An organic radical with 16 nuclei, in a field

An electron spin 1/2 has H = 600 Sᶻ + Σ A S·I (model values, MHz) with 3 × ¹⁴N (I = 1, A = 60), 2 × ¹H (I = 1/2, A = 30), 1 × ¹H (I = 1/2, A = 24), 6 × ¹H (I = 1/2, A = 20) and 4 × ¹⁴N (I = 1, A = −5). Bound the lowest energy E at M = Sᶻ + Σ Iᶻ = −7, 0 and 6.

Bounds are rounded outwards (lower ones down, upper ones up), and the pieces' minima and the coefficients in Hψ/ψ are rounded down. Gains and percentages come from the printed bounds.

A star of bonds has no sign problem, so by Perron–Frobenius each group's total spin K is maximal in the lowest state, K = (3, 1, 1/2, 3, 4). Give each a piece A S·K + βSᶻ − μm, with m = Sᶻ + Kᶻ. These sum to H − μM if Σβ = 600 + 4μ, and then E ≥ μM + the sum of their minima. Their lower Breit–Rabi levels are −A/4 − μm − ½√(A²(K+½)² + 2Aβm + β²), or AK/2 ± β/2 − μm in the stretched states m = ±(K+½). With μ = 0, β = (307, 116, 75, 102, 0) gives E ≥ −255.026 − 76.350 − 45.374 − 84.850 − 10.000 = −471.6 at every M.

Barta's bound is E ≥ min Hψ/ψ for any ψ > 0, with the off-diagonal elements made negative. View a group as 2K qubits with n up, and take ψ = Π zⁿ. To the diagonal energy, flip-flops add −Σ|A|z(2K − n)/2 with the electron up, and −Σ|A|n/(2z) with it down.

M = −7. The basis state Sᶻ = −1/2, Kᶻ = (2, −1, −1/2, −3, −4) gives E ≤ −(600 + 60×2 − 30×1 − 24×1/2 − 20×3 + 5×4)/2 = −319. With μ = −24 the minima are:
  A = 60, β = 411, at m = 3/2: −15 + 36 − ½√(210² + 73980 + 411²) ≥ −246.863
  A = 30, β = 56, at m = −3/2 (stretched): 15 − 28 − 36 ≥ −49.000
  A = 24, β = 0, at m = −1 (stretched): 6 + 0 − 24 ≥ −18.000
  A = 20, β = 79, at m = −7/2 (stretched): 30 − 39.5 − 84 ≥ −93.500
  A = −5, β = −42, at m = −9/2 (stretched): −10 + 21 − 108 ≥ −97.000
So E ≥ −246.863 − 49.000 − 18.000 − 93.500 − 97.000 + 168 = −336.363. With z = (2.7, 0.58, 0.41, 0.32, 0.057), Hψ/ψ is at least:
  electron up, Σn = 4: −359.66 + 111n₁ + 23.7n₂ + 16.92n₃ + 13.2n₄ − 2.358n₅, least at (0, 0, 0, 0, 4): −369.092
  electron down, Σn = 5: −169 − 41.112n₁ − 40.863n₂ − 41.269n₃ − 41.25n₄ − 41.36n₅, least at (0, 0, 0, 0, 5): −375.8
So E ≥ −375.8 by Barta. Diagonalizing 127 states certifies [−335.6912, −335.6911], with ⟨Kᶻ⟩ ≈ (1.79, −0.91, −0.48, −2.93, −4.00).

M = 0. The basis state Sᶻ = −1/2, Kᶻ = (3, 1, 1/2, 0, −4) gives E ≤ −(600 + 60×3 + 30×1 + 24×1/2 + 5×4)/2 = −421. With μ = −9.4 the minima are:
  A = 60, β = 236, at m = 5/2: −15 + 23.5 − ½√(210² + 70800 + 236²) ≥ −198.017
  A = 30, β = 97, at m = 1/2: −7.5 + 4.7 − ½√(45² + 2910 + 97²) ≥ −62.684
  A = 24, β = 63.4, at m = 0: −6 − ½√(24² + 63.4²) ≥ −39.896
  A = 20, β = 191, at m = −1/2: −5 − 4.7 − ½√(70² − 3820 + 191²) ≥ −106.604
  A = −5, β = −25, at m = −9/2 (stretched): −10 + 12.5 − 42.3 ≥ −39.800
So E ≥ −198.017 − 62.684 − 39.896 − 106.604 − 39.800 = −447.001. With z = (2.7, 2.7, 2.7, 2.7, 1), Hψ/ψ is at least:
  electron up, Σn = 11: −612.4 + 111n₁ + 55.5n₂ + 44.4n₃ + 37n₄, least at (0, 0, 0, 3, 8): −501.4
  electron down, Σn = 12: −169 − 41.112n₁ − 20.556n₂ − 16.445n₃ − 13.704n₄, least at (6, 2, 1, 3, 0): −514.341
So E ≥ −514.341 by Barta. Diagonalizing 502 states certifies [−430.937, −430.936], with ⟨Kᶻ⟩ ≈ (2.93, 0.93, 0.40, 0.22, −4.00).

M = 6. The basis state Sᶻ = −1/2, Kᶻ = (3, 1, 1/2, 3, −1) gives E ≤ −(600 + 60×3 + 30×1 + 24×1/2 + 20×3 + 5×1)/2 = −443.5. With μ = 2 the minima are:
  A = 60, β = 281, at m = 5/2: −15 − 5 − ½√(210² + 84300 + 281²) ≥ −247.685
  A = 30, β = 110, at m = 1/2: −7.5 − 1 − ½√(45² + 3300 + 110²) ≥ −74.502
  A = 24, β = 71, at m = 0: −6 − ½√(24² + 71²) ≥ −43.474
  A = 20, β = 94, at m = 5/2: −5 − 5 − ½√(70² + 9400 + 94²) ≥ −86.053
  A = −5, β = 52, at m = −3/2: 1.25 + 3 − ½√(22.5² + 780 + 52²) ≥ −27.335
So E ≥ −247.685 − 74.502 − 43.474 − 86.053 − 27.335 + 12 = −467.049. With z = (4.15, 9.29, 11.9, 14.4, 62.8), Hψ/ψ is at least:
  electron up, Σn = 17: −3119.5 + 154.5n₁ + 154.35n₂ + 154.8n₃ + 154n₄ + 154.5n₅, least at (6, 2, 0, 6, 3): −496.3
  electron down, Σn = 18: −169 − 37.229n₁ − 16.615n₂ − 13.009n₃ − 10.695n₄ + 2.46n₅, least at (6, 2, 1, 6, 3): −495.403
So E ≥ −496.3 by Barta. Diagonalizing 187 states certifies [−451.2778, −451.2777], with ⟨Kᶻ⟩ ≈ (2.99, 1.00, 0.50, 3.00, −1.00).

Each bound's distance from the upper end of E's enclosure, relative to that end's gain below the basis state. The last two bounds optimize a log ψ that is quadratic in the n's:
M | gain | pieces | Barta | quadratic, lower | quadratic, upper
−7 | 16.6911 | 4.0% | 240% | −335.728 (0.22%) | −335.6883 (0.017%)
0 | 9.936 | 162% | 839% | −434.41 (35%) | −430.890 (0.46%)
6 | 7.7777 | 203% | 579% | −452.76 (19%) | −451.2775 (<0.01%)